The minimal polynomial of an Ising–XXZ model on a triangle

Each site has a spin ½ with Pauli matrices X, Y, Z, and a string is a product of these. Without writing a matrix, find the lowest eigenvalue E₀ of
  (a) H = −3Z₁Z₂ − 3Z₁Z₃ − 3Z₂Z₃ + 2X₁X₂ + 2Y₁Y₂
  (b) H = −Z₁Z₂ − Z₁Z₃ − Z₂Z₃ + X₁X₃ + Y₁Y₃
  (c) H = Z₁Z₂ + 3Z₁Z₃ + 3Z₂Z₃ + 2X₁X₂ + 2Y₁Y₂

(a) In H², only commuting pairs leave cross terms:
  2(−3Z₁Z₂)(−3Z₁Z₃) = 18Z₂Z₃
  2(−3Z₁Z₂)(−3Z₂Z₃) = 18Z₁Z₃
  2(−3Z₁Z₂)(2X₁X₂) = 12Y₁Y₂
  2(−3Z₁Z₂)(2Y₁Y₂) = 12X₁X₂
  2(−3Z₁Z₃)(−3Z₂Z₃) = 18Z₁Z₂
  2(2X₁X₂)(2Y₁Y₂) = −8Z₁Z₂
Multiplying on,
  H² = 35 + 18Z₂Z₃ + 18Z₁Z₃ + 12Y₁Y₂ + 12X₁X₂ + 10Z₁Z₂
  H³ = −90 − 261Z₁Z₂ − 189Z₁Z₃ − 189Z₂Z₃ + 86X₁X₂ + 86Y₁Y₂
  H⁴ = 2261 + 1620Z₂Z₃ + 1620Z₁Z₃ + 600Y₁Y₂ + 600X₁X₂ + 1060Z₁Z₂

Try H⁴ = a + bH + cH² + dH³. Four of the coefficients require
  constant: a + 35c − 90d = 2261
  Z₁Z₂: −3b + 10c − 261d = 1060
  Z₁Z₃: −3b + 18c − 189d = 1620
  X₁X₂: 2b + 12c + 86d = 600
The only solution is a = −189, b = −120, c = 70, d = 0, and it fits every string. No lower degree works, so the eigenvalues are exactly the roots of x⁴ − 70x² + 120x + 189 = (x − 7)(x − 3)(x + 1)(x + 9). The lowest root is −9.

Dividing out that root leaves q(x) = x³ − 9x² + 11x + 21, with q(E₀) = −1536, and the projector on the lowest level is
  q(H)/q(E₀) = (1/4)[1 + Z₁Z₂ + Z₁Z₃ + Z₂Z₃].
Its trace is 8·(1/4) = 2, the number of ground states, and each coefficient in the bracket is that string's mean over them. As a check, ⟨H⟩ = −3 − 3 − 3 = −9.

(b) The cross terms are
  2(−Z₁Z₂)(−Z₁Z₃) = 2Z₂Z₃
  2(−Z₁Z₂)(−Z₂Z₃) = 2Z₁Z₃
  2(−Z₁Z₃)(−Z₂Z₃) = 2Z₁Z₂
  2(−Z₁Z₃)(X₁X₃) = 2Y₁Y₃
  2(−Z₁Z₃)(Y₁Y₃) = 2X₁X₃
  2(X₁X₃)(Y₁Y₃) = −2Z₁Z₃
Multiplying on,
  H² = 5 + 2Z₂Z₃ + 2Z₁Z₂ + 2Y₁Y₃ + 2X₁X₃
  H³ = −7Z₁Z₂ − 13Z₁Z₃ − 7Z₂Z₃ + 7X₁X₃ + 7Y₁Y₃
  H⁴ = 41 + 20Z₂Z₃ + 20Z₁Z₂ + 20Y₁Y₃ + 20X₁X₃

Try H⁴ = a + bH + cH² + dH³. Four of the coefficients require
  constant: a + 5c = 41
  Z₁Z₃: −b − 13d = 0
  Z₁Z₂: −b + 2c − 7d = 20
  X₁X₃: b + 2c + 7d = 20
The only solution is a = −9, b = 0, c = 10, d = 0, which fits every string and gives x⁴ − 10x² + 9 = (x − 3)(x − 1)(x + 1)(x + 3). The lowest root is −3.

Now q(x) = x³ − 3x² − x + 3, with q(E₀) = −48, and
  q(H)/q(E₀) = (1/4)[1 + Z₁Z₂ + Z₁Z₃ + Z₂Z₃].
Its trace is 8·(1/4) = 2. As a check, ⟨H⟩ = −1 − 1 − 1 = −3.

(c) The cross terms are
  2(Z₁Z₂)(3Z₁Z₃) = 6Z₂Z₃
  2(Z₁Z₂)(3Z₂Z₃) = 6Z₁Z₃
  2(Z₁Z₂)(2X₁X₂) = −4Y₁Y₂
  2(Z₁Z₂)(2Y₁Y₂) = −4X₁X₂
  2(3Z₁Z₃)(3Z₂Z₃) = 18Z₁Z₂
  2(2X₁X₂)(2Y₁Y₂) = −8Z₁Z₂
Multiplying on,
  H² = 27 + 6Z₂Z₃ + 6Z₁Z₃ − 4Y₁Y₂ − 4X₁X₂ + 10Z₁Z₂
  H³ = 30 + 79Z₁Z₂ + 117Z₁Z₃ + 117Z₂Z₃ + 38X₁X₂ + 38Y₁Y₂

Try H³ = a + bH + cH². Three of the coefficients require
  constant: a + 27c = 30
  Z₁Z₂: b + 10c = 79
  Z₁Z₃: 3b + 6c = 117
The only solution is a = −105, b = 29, c = 5, which fits every string and gives x³ − 5x² − 29x + 105 = (x − 7)(x − 3)(x + 5). The lowest root is −5.

Now q(x) = x² − 10x + 21, with q(E₀) = 96, and
  q(H)/q(E₀) = (1/2)[1 − (1/2)Z₁Z₃ − (1/2)Z₂Z₃ − (1/2)X₁X₂ − (1/2)Y₁Y₂].
Its trace is 8·(1/2) = 4. As a check, ⟨H⟩ = 3·(−1/2) + 3·(−1/2) + 2·(−1/2) + 2·(−1/2) = −5.